Seven strictly correlated electrons in a power-law dot with a super-Gaussian core

In the continuous plane, seven electrons have a density ρ that is the sum of a part ∝ exp(−r³), holding 2, and a part ∝ (1 + r²/100)⁻⁴, holding 5. Pairs at distance d repel with w = 1/d. V is the least mean repulsion of any plan, a joint distribution of the 7 positions with density ρ.

Bounds on V and on integrals are rounded outwards (lower ones down, upper ones up), and percentages come from the printed numbers unless stated otherwise. The tangent's constant term is rounded down.

For a closed-form bound, project each position stereographically to a unit vector X in three dimensions, with r = 1.7 on the equator. Then 1/d = cc′/|X − X′| for c² = 3.4/(2.89 + r²). By its tangent in |X − X′|² near 1.55², 1/|X − X′| is at least 0.6991 + 0.2685 X·X′. The pair sums are squares of Σc and ΣcX less self-terms, and a mean square is at least the squared mean. With ∫ρc ≥ 3.964, ∫ρc² ≤ 2.987 and |∫ρcX| ≥ 0.45, this gives V ≥ ½[0.6991(3.964² − 2.987) + 0.2685(0.45² − 2.987)] ≥ 4.07.

Upper bounds. The mean number N(r) within r is 1, 2, … at r = 0.690, 1.19, 2.78, 4.31, 5.98, 8.43. Cut ρ into 1400 thin annuli of equal weight, deal them into 200 equally likely configurations, optimize each one's angles and rotate it at random. Placing electrons at N(r) = t, 1 + t, 2 + t, … for 0 < t < 1 gives V ≤ 4.4291, the zigzag t, 2 − t, 2 + t, 4 − t, 4 + t, … gives 4.3495, and annealing the deal gives 4.3363 (2 s).

Lower bounds. Suppose w ≥ g = u(r) + u(r′) + Σ_{l≤L} K_l(r, r′) cos lθ at all radii and mutual angles θ, where each kernel K_l is positive semidefinite. Summed over all pairs and self-pairs, its term is a sum of squared multipole moments, which average at least those of ρ (zero for l > 0). So V ≥ 6∫ρu + ½∬ρρK₀ − ½Σ∫ρK_l(r, r). A semidefinite program finds g in 18 radial splines, and interval arithmetic checks it everywhere, lowering it slightly where needed. Gaps to the best plan are relative to its repulsion:
L | unknowns | V ≥ | gap | time | g at r = r′ = 3.6
0 | 171 | 3.7803 | 13% | 4 s | 0.139
1 | 342 | 4.2828 | 1.2% | 6 s | 0.189 + 0.057 cos θ
2 | 513 | 4.3264 | 0.23% | 7 s | 0.211 + 0.088 cos θ + 0.016 cos 2θ
3 | 684 | 4.3272 | 0.21% | 12 s | 0.213 + 0.090 cos θ + 0.018 cos 2θ + 0.001 cos 3θ
4 | 855 | 4.3277 | 0.20% | 16 s | 0.212 + 0.090 cos θ + 0.018 cos 2θ + 0.001 cos 3θ
Terms of g under 0.0005 in size are left out.

So 4.3277 ≤ V ≤ 4.3363. What follows is uncertified. In the best plan, multipole fluctuations account for 27% of the unrounded gap (l = 0), 7% (l = 1), 7% (l = 2), 4% (l = 3) and 5% (l = 4). The rest is any other l, w − g on the plan's pairs, and discretization.

The bound's derivative approximates the Kantorovich potential v = δV/δρ; a trap −v would balance the repulsion. The last three columns are averages over the best plan, for an electron at r and for the count within r:
r | N(r) | ρ | v − v(14) | r² × outward force | distance to nearest neighbour | count's variance
0.29 | 0.20 | 0.74 | 2.35 | 0.04 | 1.4 | 0.16
0.52 | 0.61 | 0.66 | 2.21 | 0.18 | 1.2 | 0.24
0.79 | 1.24 | 0.48 | 2.03 | 0.44 | 1.3 | 0.24
1.1 | 1.87 | 0.23 | 1.81 | 0.84 | 1.5 | 0.33
2 | 2.55 | 0.041 | 1.31 | 1.73 | 2.1 | 0.26
3.1 | 3.20 | 0.033 | 0.941 | 2.46 | 3.0 | 0.16
4 | 3.80 | 0.026 | 0.743 | 3.05 | 3.6 | 0.20
5 | 4.44 | 0.020 | 0.579 | 3.60 | 4.5 | 0.38
6.2 | 5.12 | 0.013 | 0.432 | 4.06 | 5.4 | 0.57
7.7 | 5.76 | 0.0074 | 0.297 | 4.47 | 6.9 | 0.19
10 | 6.38 | 0.0030 | 0.153 | 5.03 | 8.9 | 0.23
14 | 6.81 | 0.00062 | 0 | 5.69 | 12 | 0.16

How closely the rounded series for g follow w at r = r′ = 3.6 (rounded and not yet lowered, they can slightly exceed it):
θ | w | L = 1 | L = 2 | L = 4
15° | 1.064 | 0.244 | 0.310 | 0.315
30° | 0.537 | 0.238 | 0.295 | 0.299
45° | 0.363 | 0.229 | 0.273 | 0.275
60° | 0.278 | 0.218 | 0.247 | 0.247
75° | 0.228 | 0.204 | 0.220 | 0.219
90° | 0.196 | 0.189 | 0.195 | 0.194
105° | 0.175 | 0.174 | 0.174 | 0.174
120° | 0.160 | 0.161 | 0.159 | 0.159
150° | 0.144 | 0.140 | 0.143 | 0.143
180° | 0.139 | 0.132 | 0.139 | 0.139

Each program's dual is a relaxed pair distribution. In any plan 7 + 2⟨Σ_{i<j} cos lθ⟩ is a mean square, but these distributions need to keep it nonnegative only for l ≤ L:
l | L = 1 | L = 2 | L = 4 | plan
1 | 0.1 | 0.3 | 0.4 | 0.4
2 | −23 | 2.3 | 2.0 | 1.1
3 | 21 | −7 | 2.8 | 2.7
4 | 23 | 22 | 21 | 21
5 | −5 | −3 | 1.1 | 1.6
6 | 2.0 | 18 | 18 | 9

Some of the plan's configurations, as radii and angles from the outermost, with their repulsion before rounding:
9.1 at 0°, 7.8 at 148°, 6.8 at 247°, 2.9 at 73°, 1.7 at 312°, 1.2 at 192°, 0.21 at 46°: repulsion 4.30
11 at 0°, 7.4 at 107°, 4.8 at 200°, 3.6 at 288°, 1.9 at 35°, 0.98 at 145°, 0.36 at 298°: repulsion 4.34
13 at 0°, 6.9 at 109°, 4.2 at 285°, 3.7 at 196°, 2.3 at 25°, 0.79 at 124°, 0.47 at 291°: repulsion 4.28
17 at 0°, 5.9 at 106°, 4.6 at 281°, 3.2 at 192°, 2.7 at 16°, 0.67 at 108°, 0.56 at 283°: repulsion 4.19
19 at 0°, 5.6 at 101°, 4.8 at 277°, 3.1 at 188°, 2.8 at 11°, 0.65 at 102°, 0.59 at 278°: repulsion 4.17